Frustrating spins 1 on a triangle with a dangling site on each vertex

All 6 sites have spin s = 1. H = Σ J Sᵢ·Sⱼ over 6 bonds:
J = 1 on 1–3, 2–3
J = −1 on 1–4, 2–5, 3–6
J = x on 1–2
As x rises from 0, bound the first point x* at which the ground state's total spin changes.

Bounds are rounded outwards (lower ones down, upper ones up), and the intercepts and slopes of the states' lines are rounded up. Percentages come from the printed bounds.

Write H = A + xB. For x ≤ 0, Lieb–Mattis applies to the sublattices {1,2,4,5} and {3,6}, of spins 4×1 = 4 and 2×1 = 2, so S = 2. Let E be the lowest energy with S = 2, and F that of the other 6 sectors. Certified diagonalization (<0.1 s) gives, at x = 0:
S | multiplets | energy ≥ | slope ⟨B⟩ ≤
0 | 15 | −4.963 | 0.117
1 | 36 | −5.333 | 0.556
2 | 40 | −5.694 | 1.000
3 | 29 | −5.323 | 1.000
4 | 15 | −4.716 | 1.000
5 | 5 | −3.303 | 1.001
The one sector left out has energy ≥ −1.001.

Split B into solvable pieces:
  S₁·S₂ ≥ −1×(1 + 1) = −2
So B ≥ −2. By Weyl, F ≥ −5.333 − 2x while E's state at x = 0 gives E ≤ −5.693 + 1x, so x* ≥ 0.36/3 ≥ 0.120.

E and F are concave, so they lie above their chords and below their states' lines ⟨A⟩ + x⟨B⟩. The spin holds while one of E's lines is under F's chords, and has changed once one of F's lines is under E's chords. A coarse scan first finds the spin changed at x = 1, so start there.
x = 1: E ≥ −4.96 with line −3.88 − 1.079x, and F ≥ −5.343 (S = 0) with line −4.533 − 0.808x.
  −5.693 + 1x minus F's chord is −0.36 at 0 and 0.65 at 1, so x* ≥ 1×0.36/1.01 ≥ 0.35.
  −4.533 − 0.808x minus E's chord is 1.161 at 0 and −0.381 at 1, so x* ≤ 1×1.161/1.542 ≤ 0.76.
x = 0.5: E ≥ −5.194 with line −5.693 + 1x, and F ≥ −5.146 (S = 1) with line −5.223 + 0.156x.
  [0, 0.5] is safe: at worst, at 0.5, −5.193 < −5.146.
  −5.693 + 1x minus F's chord is −0.047 at 0.5 and 0.65 at 1, so x* ≥ 0.5 + 0.5×0.047/0.697 ≥ 0.53.
  −5.223 + 0.156x minus E's chord is 0.049 at 0.5 and −0.107 at 1, so x* ≤ 0.5 + 0.5×0.049/0.156 ≤ 0.66.
x = 0.7: E ≥ −4.995 with line −5.692 + 0.999x, and F ≥ −5.135 (S = 1) with line −5.101 − 0.047x.
  −5.693 + 1x minus F's chord is −0.047 at 0.5 and 0.142 at 0.7, so x* ≥ 0.5 + 0.2×0.047/0.189 ≥ 0.5497.
  −5.223 + 0.156x minus E's chord is 0.049 at 0.5 and −0.1188 at 0.7, so x* ≤ 0.5 + 0.2×0.049/0.1678 ≤ 0.5585.
x = 0.555: E ≥ −5.1389 with line −5.6935 + 0.9995x, and F ≥ −5.1387 (S = 1) with line −5.1945 + 0.1009x.
  [0.5, 0.555] is safe: at worst, at 0.555, −5.13877 < −5.13870.
  −5.6935 + 0.9995x minus F's chord is −0.0000775 at 0.555 and 0.14115 at 0.7, so x* ≥ 0.555 + 0.145×0.0000775/0.1412275 ≥ 0.5550.
  −5.1945 + 0.1009x minus E's chord is 0.0003995 at 0.555 and −0.12887 at 0.7, so x* ≤ 0.555 + 0.145×0.0003995/0.1292695 ≤ 0.5555.

So 0.5550 ≤ x* ≤ 0.5555. The width is 0.090% of the lower end, and Weyl's bound reached 22% of that end. To first order in x, S = 1 would cross at (−5.333 + 5.694)/(1 − 0.556) ≈ 0.813. Classical spins start to cant near 0.500. Further diagonalization finds a ground state with S = 1 at x = 0.557; S = 0 at x = 1; S = 1 at x = 1.5 and 2; S = 2 at x = 3, 5 and 10.